Seven particles with an exponential well in two dimensions: the lowest level of each permutation symmetry

Seven particles of equal mass move in the two-dimensional continuum at zero total momentum, with H = Σpᵢ²/2m + Σv(rᵢⱼ) over 21 pairs and v(r) = −12 exp(−r). Units are ħ = m = 1. Functions of their positions are sorted by Young diagrams, from the symmetric [7] to the antisymmetric [1,1,1,1,1,1,1]. Bound the bottom E of the spectrum for each diagram. Which orderings follow?

Bounds and ranges are rounded outwards (lower ends down, upper ends up). Gaps come from the printed numbers.

Pairs. At zero total momentum H is the sum over pairs of ap² + v with a = 2/7 (Hall–Post), so an even pair is above that operator's lowest even level, and an odd pair above its lowest odd one (0 if there is none). These are at least −6.852 and −4.138. On average, even pairs outnumber odd ones by the diagram's content, Σ(column − row).
Stars. H is also half the sum, over each choice of a central particle, of the others moving independently around it in ap² + v with a = 1/6 (Lévy-Leblond). They must fill its levels as if each column of the diagram were one kind of fermion. Let Fₙ be the sum of the lowest n states; labels such as 1p count the levels within a partial wave. A column of length n then contributes [(7 − n)Fₙ + nFₙ₋₁]/2. The lowest states are at or above −7.584 (1s), −5.153 (1p ×2), −3.861 (2s) and −3.426 (1d ×2).
diagram | content | even, odd pairs | pairs: E ≥
[7] | 21 | 21, 0 | −143.9
[6,1] | 14 | 17.5, 3.5 | −134.4
[5,2] | 9 | 15, 6 | −127.7
[5,1,1] | 7 | 14, 7 | −124.9
[4,3] | 6 | 13.5, 7.5 | −123.6
[4,2,1] | 3 | 12, 9 | −119.5
[4,1,1,1] | 0 | 10.5, 10.5 | −115.4
[3,3,1] | 1 | 11, 10 | −116.8
[3,2,2] | −1 | 10, 11 | −114.1
[3,2,1,1] | −3 | 9, 12 | −111.4
[3,1,1,1,1] | −7 | 7, 14 | −105.9
[2,2,2,1] | −6 | 7.5, 13.5 | −107.3
[2,2,1,1,1] | −9 | 6, 15 | −103.2
[2,1,1,1,1,1] | −14 | 3.5, 17.5 | −96.4
[1,1,1,1,1,1,1] | −21 | 0, 21 | −86.9
Stars beat pairs for none of these; for [1,1,1,1,1,1,1] they give 3.5 F₆ ≥ −100.2.

Upper bounds come from one determinant for each column, a product that has exactly that symmetry because the columns fill nested sets of oscillator orbitals, the lowest being exp(−r²/2s), filled in the order x, y, xx, xy, …. With Q quanta, their internal kinetic energy is (Q + 6)/2s, and their potential energy is a sum of Talmi integrals Iₖ, the means of v in the densities r²ᵏ exp(−r²/2s). As v is concave in r², any tangent α + λr² lies above it, and that solvable problem bounds E from the same side (envelope theory). The gap to the best lower bound is relative to the size of the lower bound.
diagram | Q | ⟨V⟩ | s | E ≤ | envelope: E ≤ | gap
[7] | 0 | 21I₀ | 0.0979 | −143.0 | −131.5 | 0.63%
[6,1] | 1 | (35/2)I₀ + (7/2)I₁ | 0.107 | −133.0 | −120.5 | 1.0%
[5,2] | 2 | (59/4)I₀ + (11/2)I₁ + (3/4)I₂ | 0.116 | −123.6 | −110.3 | 3.2%
[5,1,1] | 2 | 14I₀ + 7I₁ | 0.115 | −123.2 | −110.3 | 1.4%
[4,3] | 3 | (51/4)I₀ + 6I₁ + (9/4)I₂ | 0.125 | −114.9 | −100.9 | 7.0%
[4,2,1] | 3 | (23/2)I₀ + (17/2)I₁ + I₂ | 0.124 | −114.2 | −100.9 | 4.4%
[4,1,1,1] | 4 | (81/8)I₀ + 10I₁ − (11/8)I₂ + (9/4)I₃ | 0.134 | −106.7 | −92.2 | 7.5%
[3,3,1] | 4 | (39/4)I₀ + (17/2)I₁ + (11/4)I₂ | 0.133 | −105.9 | −92.2 | 9.3%
[3,2,2] | 4 | 9I₀ + 10I₁ + 2I₂ | 0.132 | −105.4 | −92.2 | 7.6%
[3,2,1,1] | 5 | (131/16)I₀ + (181/16)I₁ − (27/16)I₂ + (51/16)I₃ | 0.142 | −98.7 | −84.0 | 11%
[3,1,1,1,1] | 6 | (25/4)I₀ + (107/8)I₁ − (7/2)I₂ + (39/8)I₃ | 0.151 | −91.1 | −76.4 | 14%
[2,2,2,1] | 6 | 6I₀ + (99/8)I₁ − (3/4)I₂ + (27/8)I₃ | 0.15 | −90.6 | −76.4 | 16%
[2,2,1,1,1] | 7 | (79/16)I₀ + (221/16)I₁ − (63/16)I₂ + (99/16)I₃ | 0.16 | −84.0 | −69.2 | 19%
[2,1,1,1,1,1] | 8 | 3I₀ + 17I₁ − 8I₂ + 9I₃ | 0.169 | −77.0 | −62.4 | 20%
[1,1,1,1,1,1,1] | 11 | (173/8)I₁ − (39/2)I₂ + (207/8)I₃ − (53/4)I₄ + (25/4)I₅ | 0.201 | −59.6 | −44.5 | 31%

What follows. The bounds order 75 of the 105 pairs of diagrams, through chains of these steps: [7] is below [6,1]; [6,1] is below [5,2], [5,1,1] and [4,3]; [5,2] and [5,1,1] are below [4,2,1], [4,1,1,1] and [3,3,1]; [4,3] and [4,2,1] are below [3,2,2], [3,2,1,1], [3,1,1,1,1] and [2,2,2,1]; [4,1,1,1] is below [3,1,1,1,1], [2,2,1,1,1] and [2,1,1,1,1,1]; [3,3,1] and [3,2,2] are below [2,2,1,1,1], [2,1,1,1,1,1] and [1,1,1,1,1,1,1]; and more. The step from [7] to [6,1] costs between 8.6 and 10.9.